A quadrilateral in the magnetic field B = 1.5

The vertices are (0, 0), (7, 2), (6, 4) and (2, 4). Bound the lowest eigenvalue λ₁ of the continuum (−i∇ − A)², with curl A = B and hard walls.

Bounds, including that on |A|, are rounded outwards (lower ones down, upper ones up). Percentages come from the printed bounds.

The flux is 1.5×16/2π = 3.82 quanta. Take A = B(0.1x − 0.7y + 1.3, 0.3x − 0.1y − 0.6).

corner | A/B | squared
(0, 0) | (1.3, −0.6) | 2.05
(7, 2) | (0.6, 1.3) | 2.05
(6, 4) | (−0.9, 0.8) | 1.45
(2, 4) | (−1.3, −0.4) | 1.85

So |A| ≤ 1.44B, and by the triangle inequality no √λₙ moves faster than 1.44 per unit of B. If the bound so carried for level n exceeds Ritz value n − 1, Lehmann–Goerisch restores tight lower bounds below n. Each step thus spends at least one level. At B = 0, where Lehmann–Goerisch starts the chain from Liu's bound on a higher level, 1.5645 ≤ λ₁ ≤ 1.5647. Each row carries one bound to the next field, checks it against the Ritz value below it, and encloses λ₁ there.

at the old B | new B | carried bound | Ritz | λ₁
λ₂₇ ≥ 25.99 | 0.01 | (√25.99 − 0.0144)² ≥ 25.84 | λ₂₆ ≤ 25.47 | 1.564 to 1.565
λ₂₅ ≥ 24.46 | 0.02 | (√24.46 − 0.0144)² ≥ 24.31 | λ₂₄ ≤ 23.92 | 1.564 to 1.565
λ₂₄ ≥ 23.31 | 0.03 | (√23.31 − 0.0144)² ≥ 23.17 | λ₂₃ ≤ 22.95 | 1.564 to 1.565
λ₂₃ ≥ 22.26 | 0.04 | (√22.26 − 0.0144)² ≥ 22.12 | λ₂₂ ≤ 21.64 | 1.564 to 1.565
λ₂₂ ≥ 21.45 | 0.05 | (√21.45 − 0.0144)² ≥ 21.31 | λ₂₁ ≤ 20.89 | 1.565 to 1.566
λ₂₀ ≥ 20.11 | 0.07 | (√20.11 − 0.0288)² ≥ 19.85 | λ₁₉ ≤ 19.49 | 1.565 to 1.566
λ₁₉ ≥ 19.34 | 0.18 | (√19.34 − 0.1584)² ≥ 17.97 | λ₁₈ ≤ 17.71 | 1.571 to 1.572
λ₁₇ ≥ 17.35 | 0.19 | (√17.35 − 0.0144)² ≥ 17.23 | λ₁₆ ≤ 16.98 | 1.571 to 1.572
λ₁₆ ≥ 16.83 | 0.3 | (√16.83 − 0.1584)² ≥ 15.55 | λ₁₅ ≤ 15.40 | 1.582 to 1.583
λ₁₅ ≥ 15.25 | 0.32 | (√15.25 − 0.0288)² ≥ 15.02 | λ₁₄ ≤ 14.83 | 1.585 to 1.586
λ₁₄ ≥ 14.75 | 0.39 | (√14.75 − 0.1008)² ≥ 13.98 | λ₁₃ ≤ 13.87 | 1.595 to 1.596
λ₁₃ ≥ 13.78 | 0.5 | (√13.78 − 0.1584)² ≥ 12.62 | λ₁₂ ≤ 12.55 | 1.614 to 1.615
λ₁₂ ≥ 12.46 | 0.53 | (√12.46 − 0.0432)² ≥ 12.15 | λ₁₁ ≤ 12.05 | 1.620 to 1.621
λ₁₁ ≥ 11.99 | 0.63 | (√11.99 − 0.144)² ≥ 11.01 | λ₁₀ ≤ 10.92 | 1.644 to 1.645
λ₁₀ ≥ 10.87 | 0.74 | (√10.87 − 0.1584)² ≥ 9.850 | λ₉ ≤ 9.794 | 1.673 to 1.674
λ₉ ≥ 9.760 | 0.77 | (√9.760 − 0.0432)² ≥ 9.491 | λ₈ ≤ 9.411 | 1.682 to 1.683
λ₈ ≥ 9.384 | 0.95 | (√9.384 − 0.2592)² ≥ 7.863 | λ₇ ≤ 7.779 | 1.743 to 1.744
λ₇ ≥ 7.771 | 1.02 | (√7.771 − 0.1008)² ≥ 7.219 | λ₆ ≤ 7.142 | 1.770 to 1.771
λ₆ ≥ 7.130 | 1.15 | (√7.130 − 0.1872)² ≥ 6.165 | λ₅ ≤ 6.096 | 1.824 to 1.825
λ₅ ≥ 6.091 | 1.27 | (√6.091 − 0.1728)² ≥ 5.267 | λ₄ ≤ 5.211 | 1.880 to 1.881
λ₄ ≥ 5.204 | 1.49 | (√5.204 − 0.3168)² ≥ 3.858 | λ₃ ≤ 3.793 | 1.993 to 1.994
λ₃ ≥ 3.790 | 1.5 | (√3.790 − 0.0144)² ≥ 3.734 | λ₂ ≤ 2.742 | 1.99925 to 1.99928

After 22 steps with 556 quintic functions (5.6 s), 1.99925 ≤ λ₁ ≤ 1.99928, a width of 0.0069% of the magnetic shift, which is about 1.99928 − 1.5645 = 0.43478. Also 2.740 ≤ λ₂ ≤ 2.742. The Landau bound λ₁ ≥ B reaches 75% of λ₁, and the diamagnetic bound, which is the field-free 1.5645, reaches 78%. Uncertified, the field-free state has the position covariance C ≈ [0.830, 0.132; 0.132, 0.310], so its shift B² det C/tr C ≈ 0.473 in the best linear gauge is 1.09 times the true one.